Sharing the kinetic energy among the terms of the potential 0.5r^(3/2) + r² in four dimensions

In the continuum in four dimensions, H = −∇² + V(r) (ħ = 1, mass ½), with V(r) = 0.5r^(3/2) + r². Bound the lowest level E for ℓ = 0, ℓ = 2 and ℓ = 4 by splitting H into two one-term problems. Errors, in brackets, are relative to the kinetic energy.

Bounds are rounded outwards (lower ones down, upper ones up), and the scaled levels ε are rounded down. Errors come from the printed numbers.

Give each term a share x of T = −∇². The lowest level of a sum is at least the sum of the lowest levels, which by scaling are 0.5^(4/7) x^(3/7) ε for 0.5r^(3/2) and √x ε for r². Each ε is the level for coefficients of unit size. It depends on λ, where the centrifugal term is (λ² − ¼)/r². For r², ε = 2 + 2λ. Validated node counts bound ε from below in the other cases. The best shares make ⟨T⟩ equal in the pieces' own ground states. Next, λ²/r² can have its own shares y, so that a piece's kinetic part is proportional to x(−d²/dr² − 1/(4r²)) + yλ²/r², and its own λ is λ√(y/x). The best y make the pieces agree on ⟨1/r²⟩ too. Moments are uncertified, as is a piece's slack, which is its energy in the true state minus its lowest level. Errors are measured from the middle of the true level's interval.

For ℓ = 0, λ = 1, and the true level has 4.763056 < E < 4.763057, ⟨T⟩ ≈ 2.29 and ⟨1/r²⟩ ≈ 1.15. With ε = 3.49335 and 4, equal shares give 1.747 + 2.828, or E ≥ 4.57 (8.4%), and ⟨T⟩ ≈ 1.50 and 2.83. Shares 0.238 and 0.762 give 1.270702 + 3.491704, or E ≥ 4.76240 (0.029%), with ⟨T⟩ ≈ 2.29 and 2.29, and ⟨1/r²⟩ ≈ 1.18 and 1.15. With both kinds of share:
term | x | y | own λ | ε | level | ⟨1/r²⟩
0.5r^(3/2) | 0.23 | 0.248 | 1.0384 | 3.5524 | 1.273384 | 1.15
r² | 0.77 | 0.752 | 0.98824 | 3.97648 | 3.489347 | 1.15
This sums to E ≥ 4.76273 (0.014%), so y removes 50% of the error. The radial function exp(−½(r/b)²) has ⟨H⟩ ≈ 2/b² + 0.8041797b^(3/2) + 2b². At b = 0.934 that is 2.292642 + 0.725894 + 1.744712, so E ≤ 4.76325 (0.0084%).

For ℓ = 2, λ = 3, and the true level has 9.320708 < E < 9.320709, ⟨T⟩ ≈ 4.50 and ⟨1/r²⟩ ≈ 0.376. With ε = 6.4089 and 8, equal shares give 3.204 + 5.657, or E ≥ 8.86 (10%), and ⟨T⟩ ≈ 2.75 and 5.66. Shares 0.211 and 0.789 give 2.213977 + 7.106054, or E ≥ 9.32003 (0.015%), with ⟨T⟩ ≈ 4.50 and 4.50, and ⟨1/r²⟩ ≈ 0.380 and 0.375. With both kinds of share:
term | x | y | own λ | ε | level | ⟨1/r²⟩
0.5r^(3/2) | 0.2 | 0.216 | 3.1177 | 6.57265 | 2.219038 | 0.376
r² | 0.8 | 0.784 | 2.9698 | 7.93969 | 7.101475 | 0.376
This sums to E ≥ 9.32051 (0.0044%), so y removes 71% of the error. The radial function r² exp(−½(r/b)²) has ⟨H⟩ ≈ 4/b² + 1.382184b^(3/2) + 4b². At b = 0.943 that is 4.498178 + 1.265708 + 3.556996, so E ≤ 9.32089 (0.0040%).

For ℓ = 4, λ = 5, and the true level has 13.810581 < E < 13.810582, ⟨T⟩ ≈ 6.69 and ⟨1/r²⟩ ≈ 0.223. With ε = 9.1124 and 12, equal shares give 4.556 + 8.485, or E ≥ 13.04 (12%), and ⟨T⟩ ≈ 3.91 and 8.49. Shares 0.195 and 0.805 give 3.043300 + 10.766615, or E ≥ 13.80991 (0.010%), with ⟨T⟩ ≈ 6.69 and 6.69, and ⟨1/r²⟩ ≈ 0.225 and 0.223. With both kinds of share:
term | x | y | own λ | ε | level | ⟨1/r²⟩
0.5r^(3/2) | 0.18 | 0.198 | 5.2440 | 9.43247 | 3.043963 | 0.224
r² | 0.82 | 0.802 | 4.9448 | 11.8896 | 10.766491 | 0.223
This sums to E ≥ 13.81045 (0.0020%), so y removes 80% of the error. The radial function r⁴ exp(−½(r/b)²) has ⟨H⟩ ≈ 6/b² + 1.887545b^(3/2) + 6b². At b = 0.947 that is 6.690388 + 1.739491 + 5.380854, so E ≤ 13.81074 (0.0024%).